Quantum bond vibrations in o-xylylene, C₈H₈

In a Su–Schrieffer–Heeger model without Coulomb terms, 8 π electrons in all, each of spin ½, move on 8 carbon atoms, bonded along 1–2–3–4, 2–8–7–6–5–3. The one-electron matrix h has −t on each of the 8 bonds, and each t is the coordinate of its own untruncated oscillator, with the potential (t − 1)²/κ and the quantum ω. In units of an unstrained bond's hopping, κ = 0.5 and ω = 0.05. Enclose the ground energy E, counted from the free oscillators' zero-point energy.

Bounds are rounded outwards (lower ones down, upper ones up), and both terms of a bond's energy are rounded so as to lower it. The tables' gaps come from the printed numbers.

At t = 1, det(x + h) = (x⁴ + 2x³ − 2x² − 3x + 1)(x⁴ − 2x³ − 2x² + 3x + 1). The occupied Hückel levels are −2.194, −1.295, −1.194, −0.295, which before rounding give −9.954. A Lewis structure that doubles 1–2, 3–4, 5–6, 7–8, at t = 1.5, gives E ≤ −4·2.5 = −10.

At any geometry the electrons' energy is at least −tr|X|, with X = h − μ, and tr|X| ≤ tr(A + XA⁻¹X)/2 for every matrix A > 0. That is quadratic in the t's, so H lies above a set of softened harmonic oscillators. For μ = 0 and a diagonal A, each atom adds −A/2. A bond gains −ct², with c the mean of 1/A on its two atoms, and its ground energy is −c/(1 − κc) + (ω/2)(√(1 − κc) − 1).
A = 1.9, as in McClelland's bound, gives E ≥ −8·0.95 − 8(0.7143 + 0.0036) = −13.3432. Better, take A = 1.4 on the two atoms with one bond, 1.9 on the four atoms with two bonds and 2.3 on the two atoms with three bonds:
two bonds of type 1–3: c = 185/322, 1 − κc = 459/644, energy −0.8062 − 0.0039
three bonds of type 2–2: c = 10/19, 1 − κc = 14/19, energy −0.7143 − 0.0036
two bonds of type 2–3: c = 210/437, 1 − κc = 332/437, energy −0.6326 − 0.0033
one bond of type 3–3: c = 10/23, 1 − κc = 18/23, energy −0.5556 − 0.0029
So E ≥ −(2·1.4 + 4·1.9 + 2·2.3)/2 − 2·0.8101 − 3·0.7179 − 2·0.6359 − 1·0.5585 = −13.1042.

From above, relaxing the bonds to t = 1 + κp, with p the bond order, moves the levels to −2.82, −1.72, −1.63, −0.51, at an elastic cost of 1.714. From the unrounded levels, that determinant gives E ≤ −11.6344, and mixing in states with one phonon and one electron–hole pair gives E ≤ −11.6434 (20 ms). The unrounded levels' HOMO–LUMO gap goes from 0.590 to 1.012. The tables give upper minus lower bound relative to the upper bound's gain over Hückel, here 1.6894. The choice A = |X|, with μ at the Fermi level, makes the inequality exact at one geometry. At the relaxed one its diagonal is 1.18, 2.09, 2.09, 1.18, 1.67, 1.74, 1.74, 1.67. The first two rows are worked above, and each later bound is a separate certificate with a full matrix A.
A | E ≥ | gap
a number | −13.3432 | 101%
by number of bonds | −13.1042 | 86%
|X| with every t ≈ 1.31 | −11.8956 | 15%
|X| at the relaxed geometry | −11.6802 | 2.2%
optimized (5 ms) | −11.6799 | 2.2%

At the relaxed geometry the comparison potential touches the true one and is convex, so for classical nuclei that geometry is the global minimum (to 10⁻⁶ in energy). The optimized A leaves frequencies of 0.63, 0.66, 0.70, 0.77, 0.83, 0.86, 0.86, 0.88 times ω. Against the determinant it loses 0.0455, 0.68% of that in the potential's minimum and 99.32% in zero-point energy, while the phonon admixture gains 0.0090. Uncertified:
bonds | Hückel p | relaxed t | mean t in the lower bound
1–2, 3–4 | 0.77 | 1.42 | 1.41
2–3 | 0.39 | 1.17 | 1.17
2–8, 3–5 | 0.48 | 1.21 | 1.21
5–6, 7–8 | 0.77 | 1.41 | 1.41
6–7 | 0.54 | 1.23 | 1.24

one change | range of relaxed t | E ≥, relaxed A | E ≥, optimized A | E ≤ | gap
ω = 0.03 | as above | −11.662 | −11.662 | −11.639 | 1.4%
ω = 0.3 | as above | −11.909 | −11.899 | −11.683 | 12%
ω = 0.5 | as above | −12.092 | −12.065 | −11.711 | 20%
ω = 1 | as above | −12.549 | −12.457 | −11.767 | 38%
κ = 0.1 | 1.04 to 1.08 | −10.2959 | −10.2959 | −10.2870 | 2.7%
κ = 0.2 | 1.07 to 1.16 | −10.640 | −10.640 | −10.622 | 2.7%
κ = 0.3 | 1.11 to 1.24 | −10.985 | −10.985 | −10.960 | 2.5%
κ = 1.2 | 1.35 to 2.07 | −14.177 | −14.177 | −14.111 | 1.6%
κ = 1.5 | 1.41 to 2.36 | −15.275 | −15.275 | −15.201 | 1.4%